Closed-form bounds for a 15-site piece of the square lattice in the Hubbard model

The sites, with one orbital each, lie on a square grid:

 1   2           3
 4   5   6   7   8
 9  10  11  12  13
        14  15

The 20 nearest-neighbour bonds are 1–2, 4–5–6–7–8, 9–10–11–12–13, 14–15, 1–4, 2–5, 3–8, 4–9, 5–10, 6–11, 7–12, 8–13, 11–14 and 12–15. The Hamiltonian is H = −t Σ hᵢⱼ + U Σ nᵢ↑nᵢ↓, where hᵢⱼ = Σσ (c†ᵢσ cⱼσ + h.c.) hops along a bond. Here t = 1 and U = 6, so energies are in units of t.

We bracket E₀, the lowest energy of this finite lattice model with 15 electrons, from the bond graph and its spectrum. Working figures are rounded, while bounds come from interval arithmetic.

Bounds are rounded outwards (lower ones down, upper ones up), and working figures to the nearest. Gaps and percentages come from the printed bounds, and a percentage after “at least” is rounded down.

The graph is bipartite, with the eight sites 1, 3, 5, 7, 9, 11, 13 and 15 on one sublattice and seven on the other, so by Lieb's theorem the ground state has spin 1/2. Its adjacency matrix A has one zero eigenvalue, and the others are ±x, where y = x² solves y⁷ − 20y⁶ + 139y⁵ − 419y⁴ + 576y³ − 347y² + 74y − 4 = 0. So x = 2.991, 2.367, 1.667, 1.149, 1, 0.519 and 0.284. Dropping the repulsion gives E₀ ≥ −2Σx ≥ −19.955.

At half filling the repulsion equals 3Σ(nᵢ − 1)². Shared equally among each site's bonds, it leaves 20 dimers, whose lowest states are singlets at w/2 − √(w²/4 + 4), with w the mean of 6/degree over the two ends.

degrees | bonds | w | energy ≥
1 and 3 | 1 | 4 | −0.8285
2 and 2 | 2 | 3 | −1.0000
2 and 3 | 4 | 5/2 | −1.1085
2 and 4 | 4 | 9/4 | −1.1697
3 and 3 | 2 | 2 | −1.2361
3 and 4 | 6 | 7/4 | −1.3081
4 and 4 | 1 | 3/2 | −1.3861

These add up to −23.6482, worse than dropping the repulsion. Give each site all of its repulsion and half of each hop. Its d neighbours act as one orbital with hopping √d/2, so that star's lowest energy is 1.5 − √(2.25 + d). With one of degree 1, six of degree 2, five of degree 3 and three of degree 4, E₀ ≥ −0.3028 − 6×0.5616 − 5×0.7913 − 3×1.0000 = −10.6289.

Langer and Mattis's bound splits H − 22.5 by spin, into two copies of Tσ + 1.5Σsᵢ(nᵢσ − ½), where Tσ is one spin's hopping and sᵢ = 2nᵢ,−σ − 1 = ±1 is conserved. With s the diagonal matrix of those signs, each is at least −½tr√(A² + 2.25 − 1.5(As + sA)). Changing sign on one sublattice reverses only the last term, so by concavity it can be dropped:
E₀ ≥ 22.5 − tr√(A² + 2.25) ≈ 22.5 − 2(3.346 + 2.802 + 2.243 + 1.889 + 1.803 + 1.587 + 1.527) − 1.5 = −9.394, and the certified bound is E₀ ≥ −9.395.

For upper bounds, let the two spins fill the negative levels of −A with opposite staggered potentials ±Δ. At Δ = 2.6, with ω = √(x² + Δ²), each eigenvalue ±x contributes −x²/ω to the hopping energy and Δ/ω to the total staggered moment.

x | eigenvalues | ω | x²/ω | Δ/ω
2.991 | 2 | 3.963 | 2.257 | 0.656
2.367 | 2 | 3.516 | 1.593 | 0.739
1.667 | 2 | 3.089 | 0.900 | 0.842
1.149 | 2 | 2.843 | 0.464 | 0.915
1.000 | 2 | 2.786 | 0.359 | 0.933
0.519 | 2 | 2.651 | 0.102 | 0.981
0.284 | 2 | 2.615 | 0.031 | 0.994
0.000 | 1 | 2.600 | 0.000 | 1.000

The hopping energy is −11.412, and the moment per site is m = 0.8747. Each site's double occupancy is (1 − mᵢ²)/4, and uneven moments only lower the total, so this spin-density wave's repulsion is at most 22.5(1 − m²) ≈ 5.285, and E₀ ≤ −6.127. A self-consistent unrestricted determinant reaches −6.153, with |n↑ − n↓| = 0.95 (3), 0.90 (1, 2, 9, 13, 14, 15), 0.86 (4, 6, 7, 10), 0.85 (8) and 0.82 (5, 11, 12) on the sites in brackets.

A product of singlets puts the two-electron ground state on 2–5, 3–8, 4–9, 6–7, 10–11, 12–13 and 14–15 (3 − √13 = −0.60555 each), and leaves one electron on site 1. The other 13 bonds average to zero, so E₀ ≤ −4.238.

With the unrestricted determinant, −9.395 ≤ E₀ ≤ −6.153, a gap of 53% of that state's binding energy from separate sites. A matrix-product state of bond dimension 200 reaches −7.313, so at least 35% of that gap is on the upper side. Redoing the closed-form constructions at other U gives:

U | E₀ ≥ | ≤ spin-density wave | ≤ product of singlets | gap to the best of these
0.5 | −18.338 | −18.088 | −12.358 | 1.4%
1 | −16.958 | −16.242 | −10.930 | 4.4%
2 | −14.719 | −12.848 | −8.652 | 15%
4 | −11.543 | −8.458 | −5.798 | 36%
8 | −7.860 | −4.756 | −3.304 | 65%
16 | −4.610 | −2.467 | −1.723 | 87%